Weighted cluster bounds for the Hubbard model on the square lattice with diagonal bonds at n = 1

Spin-½ electrons move on an infinite two-dimensional lattice. The bond vectors, in the lattice basis, are of two types:
  α (sides): (1,0), (0,1), with t = 1
  β (diagonals): (1,1), (1,−1), with t = −0.5
Each site has eight bonds.

  H = −Σ_bonds t T_ij + Σ_sites U d_i,

with T_ij = Σ_σ (c†_iσ c_jσ + h.c.), n_i = n_i↑ + n_i↓ and d_i = n_i↑ n_i↓. Here U = 6. There is n = 1 electron per site, and e is the ground-state energy per site. How well do clusters of 2 to 8 sites, and stars, bound e from below?

Bounds are rounded outwards (lower ones down, upper ones up), and levels are rounded down unless marked “about”. Unless stated otherwise, gaps and percentages come from the printed numbers.

Single bonds. Sharing each site's terms equally among its bonds writes H as a sum of two-site operators h.
  α, 2 per cell: h = −T_12 + 0.75(d_1 + d_2). Its covalent and even ionic singlets form [[0, −2], [−2, 0.75]]. With N = 0 to 4 electrons the lowest levels are 0, −1, 0.375 − 0.125√265 ≥ −1.6599, −0.25 and 1.5.
  β, 2 per cell: h = 0.5 T_12 + 0.75(d_1 + d_2). Its covalent and even ionic singlets form [[0, 1], [1, 0.75]]. The levels are 0, −0.5, 0.375 − 0.125√73 ≥ −0.6931, 0.25 and 1.5.
The minima add, so e ≥ 2 × (−1.6599) + 2 × (−0.6931) = −4.7060.

Stars. Give each site its own terms, with μ = 3, and half of each of its bonds. Its neighbours then enter through a single orbital 2, with hopping ½√(Σt²).
  Σt² = 4 × 1² + 4 × 0.5², so h = −√1.25 T_12 + 6 d_1 − 3 n_1, with lowest levels 0, −1.5 − 0.5√14 ≥ −3.3709, −1.5 − 0.5√29 ≥ −4.1926, −1.5 − 0.5√14 ≥ −3.3709 and 0 for N = 0 to 4.
So e ≥ −4.1926 + 3 = −1.1926.

Upper bounds come from trial states. Uncorrelated sites, filled at random so as to minimize just the on-site terms, have energy 0. A Hartree–Fock state in a doubled cell (local spins up to 0.41, hardly any net spin) gives e ≤ −0.5926. Separate strips holding 3/4 of the bonds, in matrix-product states of bond dimension 120, give e ≤ −0.5764. A gap is the distance from a lower bound to −0.5926, relative to the energy 0.5926 gained over the uncorrelated sites.

Anderson's clusters. Averaging a ground state over the lattice's symmetries keeps its energy and gives equivalent terms equal means. So if a cluster operator h has the same total coefficient, for each type of term, as one cell of H − μ Σ n_i, then e − μ = ⟨h⟩, which is at least the lowest level λ of h over all sectors of particle number and Sᶻ. Each bound has its own best μ, and a cluster's means refer to a mixture of the lowest states of h with the right density. The table gives the lower bound on e when each total is shared equally, and when the shares are optimized. Sites are named by position, so 10 is the site at (1,0).
row | sites | shape | bonds | largest sector | equal weights | optimized | gap | seconds
(a) | 00 01 10 | triangle | 2α 1β | 9 | −1.9096 | −1.9096 | 222% | <0.1
(b) | 00 01 10 11 | complete graph | 4α 2β | 36 | −1.2123 | −1.2123 | 105% | <0.1
(c) | 00 01 02 10 11 | five triangles | 5α 3β | 100 | −1.3315 | −1.1177 | 89% | 0.3
(d) | 00 01 02 10 11 12 | eight triangles | 7α 4β | 400 | −1.1454 | −1.0403 | 76% | 0.3
(e) | 01 02 10 11 12 20 21 | ten triangles | 8α 6β | 1225 | −1.1755 | −1.0075 | 70% | 1
(f) | 00 01 02 10 11 12 21 | ten triangles | 8α 6β | 1225 | −1.1666 | −0.9923 | 67% | 2
(g) | 00 01 02 10 11 12 20 21 | 13 triangles | 10α 7β | 4900 | −1.0827 | −0.9515 | 61% | 10
With equal weights (c), (e) and (f) each lose to some smaller cluster. Optimized, (d) with 6 sites beats every equal-weight row.

Number the sites as listed, from 1. Row (c) has bonds α 12 14 23 25 45, β 15 24 35. Its optimized weights, at μ = 1.81, round to
  h = −0.52 T_12 − 0.34 T_14 − 0.21 T_23 − 0.56 T_25 − 0.37 T_45 + 0.42 T_15 + 0.44 T_24 + 0.14 T_35 + 0.98 d_1 + 2.79 d_2 + 0.11 d_3 + 0.85 d_4 + 1.27 d_5 − 0.21 n_1 − 1.03 n_2 − 0.05 n_3 − 0.16 n_4 − 0.36 n_5.
With 0, 1, 2, … electrons the lowest levels are about 0.00, −1.45, −2.20, −2.71, −2.928, −2.931, −2.923, −2.61, −2.24, −0.18, 2.38. The proved minimum gives e ≥ −2.9313 + 1.81 = −1.1213. A separate certificate, not shown, has less rounded coefficients, and its own minimum over all particle numbers gives −1.1177.

Row (d) has bonds α 12 14 23 25 36 45 56, β 15 24 26 35. Its optimized weights, at μ = 1.67, round to
  h = −1.09(T_12 + T_23 + T_45 + T_56)/4 − 0.33(T_14 + T_36)/2 − 0.58 T_25 + (T_15 + T_24 + T_26 + T_35)/4 + 1.71(d_1 + d_3 + d_4 + d_6)/4 + 4.29(d_2 + d_5)/2 − 0.2(n_1 + n_3 + n_4 + n_6)/4 − 1.47(n_2 + n_5)/2.
The levels are about 0.00, −1.32, −2.09, −2.35, −2.54, −2.707, −2.710, −2.58, −2.43, −1.98, −1.46, 0.36, 2.66. The proved minimum gives e ≥ −2.7105 + 1.67 = −1.0405. A separate certificate with less rounded coefficients gives −1.0403.

Row (f) has bonds α 12 14 23 25 36 45 56 57, β 15 24 26 35 47 67. In its certificate, at μ = 2.03, h is the sum over rows of the coefficient times the average of the operators.
operators | equal share | mean at equal shares (uncertified) | optimized coefficient, rounded
T_ij on α bonds, total −2:
  T_12, T_23 | 1/4 | 0.99 | −0.43
  T_14, T_36 | 1/4 | 0.67 | −0.35
  T_25 | 1/8 | 0.41 | −0.52
  T_45, T_56 | 1/4 | 0.76 | −0.59
  T_57 | 1/8 | 1.22 | −0.11
T_ij on β bonds, total 1:
  T_15, T_35 | 1/3 | −0.29 | 0.49
  T_24, T_26 | 1/3 | −0.34 | 0.46
  T_47, T_67 | 1/3 | −0.50 | 0.05
d_i, total 6:
  d_1, d_3 | 2/7 | 0.10 | 0.9
  d_2 | 1/7 | 0.18 | 1.55
  d_4, d_6 | 2/7 | 0.11 | 1.14
  d_5 | 1/7 | 0.26 | 2.35
  d_7 | 1/7 | 0.12 | 0.06
n_i, total −2.03:
  n_1, n_3 | 2/7 | 0.95 | −0.22
  n_2 | 1/7 | 1.05 | −0.52
  n_4, n_6 | 2/7 | 0.96 | −0.36
  n_5 | 1/7 | 1.15 | −0.89
  n_7 | 1/7 | 0.97 | −0.04
The levels are about 0.00, −1.30, −2.02, −2.38, −2.66, −2.91, −3.017, −3.023, −3.025, −2.92, −2.76, −2.34, −1.82, −0.18, 1.94. The proved minimum gives e ≥ −3.0254 + 2.03 = −0.9954. A separate certificate with less rounded coefficients gives −0.9923. Equal weights let ⟨T_57⟩ exceed ⟨T_25⟩ by 0.81, and the optimum brings both to about 0.74.

Reweighting (f) gains 0.1743, or 30% of its gap at equal weights. By the unrounded bounds of separate runs, reweighting only T_ij gives 41% of that gain, only d_i gives 8% and only n_i gives 6%. Reweighting all but T_ij gives 8%, all but d_i gives 50% and all but n_i gives 77%.

The gap 0.3997 of (f) splits among the terms of H by the difference of their uncertified means:
term | coefficient per site | mean in the bound | in the best trial state | part of the gap
T_ij on α bonds | −2 | 0.7397 | 0.5326 | 0.414
T_ij on β bonds | 1 | −0.2130 | 0.0000 | 0.213
d_i | 6 | 0.1167 | 0.0788 | −0.227

Result: −0.9515 ≤ e ≤ −0.5926, a gap of 61%. The lower bound comes from row (g), by a separate certificate that is not shown.